A two-electron InP quantum dot in a magnetic field

Two electrons move in a continuous plane with ħω₀ = 1 meV of parabolic confinement and a perpendicular field of 1 T. InP is modelled by one band with m* = 0.08, dielectric constant 12.5 and |g*| = 1.3, taking 1 hartree = 27211.4 meV and μ_B = 0.057884 meV/T as exact. Is the ground state a singlet or a triplet?

Bounds on ε, on energies and on the fields at which levels change order are rounded outwards (lower ones down, upper ones up). Percentages come from the printed bounds.

In meV, ½ħω_c = 0.057884 × 1/0.08 = 0.72355, ħω = √(1² + 0.72355²) = 1.2343, and the effective hartree is 27211.4 × 0.08/12.5² = 13.932. So the relative motion is p² + r²/4 + λ/r with λ = √(13.932/1.2343) = 3.3597. If λ/r raises its lowest level of angular momentum m by ε, the energy is 1.2343(2 + m + ε) − 0.72355m, less 1.3 × 0.057884 × 1 = 0.07525 for the triplets of odd m. Only m ≥ 0 can win.

In the free state, Bazley gives ε ≥ min(λ/⟨r⟩, 2), and first order ε ≤ λ⟨r⟩/(2m + 1). The tangent 1/r ≥ 3/2a − r²/2a³ leaves an oscillator.
m | ⟨r⟩ | Bazley | a | tangent | first order
0 | √(π/2) | 2.000 | 2.1 | 2.3998 + 1(√0.2744 − 1), so 1.923 | 4.211
1 | (3/2)√(π/2) | 1.787 | 2.4 | 2.0998 + 2(√0.5139 − 1), so 1.533 | 2.106
2 | (15/8)√(π/2) | 1.429 | 2.7 | 1.8665 + 3(√0.6586 − 1), so 1.301 | 1.580

Now let f be that state times n powers of r. Rayleigh–Ritz gives upper bounds, and the inner projection λ/r ≥ λ|g⟩⟨g|r|g⟩⁻¹⟨g|, on the functions g = (free Hamiltonian − energy)f, gives lower ones.
m | at λ = 0 | simple bounds | n = 8
0 | 2.469 | [4.937, 7.667] | [5.57276, 5.57277]
1 | 2.904 | [5.109, 5.504] | [5.15067, 5.15068]
2 | 3.490 | [5.253, 5.441] | [5.30319, 5.30320]
The tangent at a = 3 puts m = 3 above 5.340 even with the Zeeman term, and rises by about 0.35 for each further m. So the ground state is the m = 1 triplet, with the m = 2 singlet 0.15251 to 0.15253 meV higher. Of the listed m, the simple bounds would leave m = 0, 1 and 2 open.

The first five m have these energies at other fields, where a higher m may lie lower.
B (T) | ħω | λ | m = 0 | m = 1 | m = 2 | m = 3 | m = 4
0 | √(1 + 0²) = 1.000 | 3.733 | [4.711, 4.712] | [4.995, 4.996] | [5.620, 5.621] | [6.391, 6.392] | [7.236, 7.237]
0.25 | √(1 + 0.1809²) = 1.016 | 3.703 | [4.771, 4.772] | [4.862, 4.863] | [5.337, 5.338] | [5.923, 5.924] | [6.620, 6.621]
0.5 | √(1 + 0.3618²) = 1.063 | 3.620 | [4.947, 4.948] | [4.857, 4.858] | [5.204, 5.205] | [5.631, 5.632] | [6.209, 6.210]
1.5 | √(1 + 1.0853²) = 1.4758 | 3.073 | [6.432, 6.433] | [5.711, 5.712] | [5.726, 5.727] | [5.714, 5.715] | [6.023, 6.024]
2 | √(1 + 1.447²) = 1.759 | 2.814 | [7.411, 7.412] | [6.415, 6.416] | [6.329, 6.330] | [6.170, 6.171] | [6.418, 6.419]
3 | √(1 + 2.171²) = 2.390 | 2.414 | [9.509, 9.510] | [8.012, 8.013] | [7.789, 7.790] | [7.399, 7.400] | [7.590, 7.591]

These selected pairs of levels provably change order:
m | n | between (T) | width/upper end | time
0 and 1 | 2 | 0.21 and 1.28 | 84% | 0.37 s
0 and 1 | 3 | 0.3718 and 0.3757 | 1.0% | 0.24 s
0 and 1 | 4 | 0.37355 and 0.37357 | 0.0054% | 0.21 s
1 and 3 | 8 | 1.50576 and 1.50577 | 0.00066% | 0.26 s
1 and 2 | 8 | 1.56469 and 1.56470 | 0.00064% | 0.27 s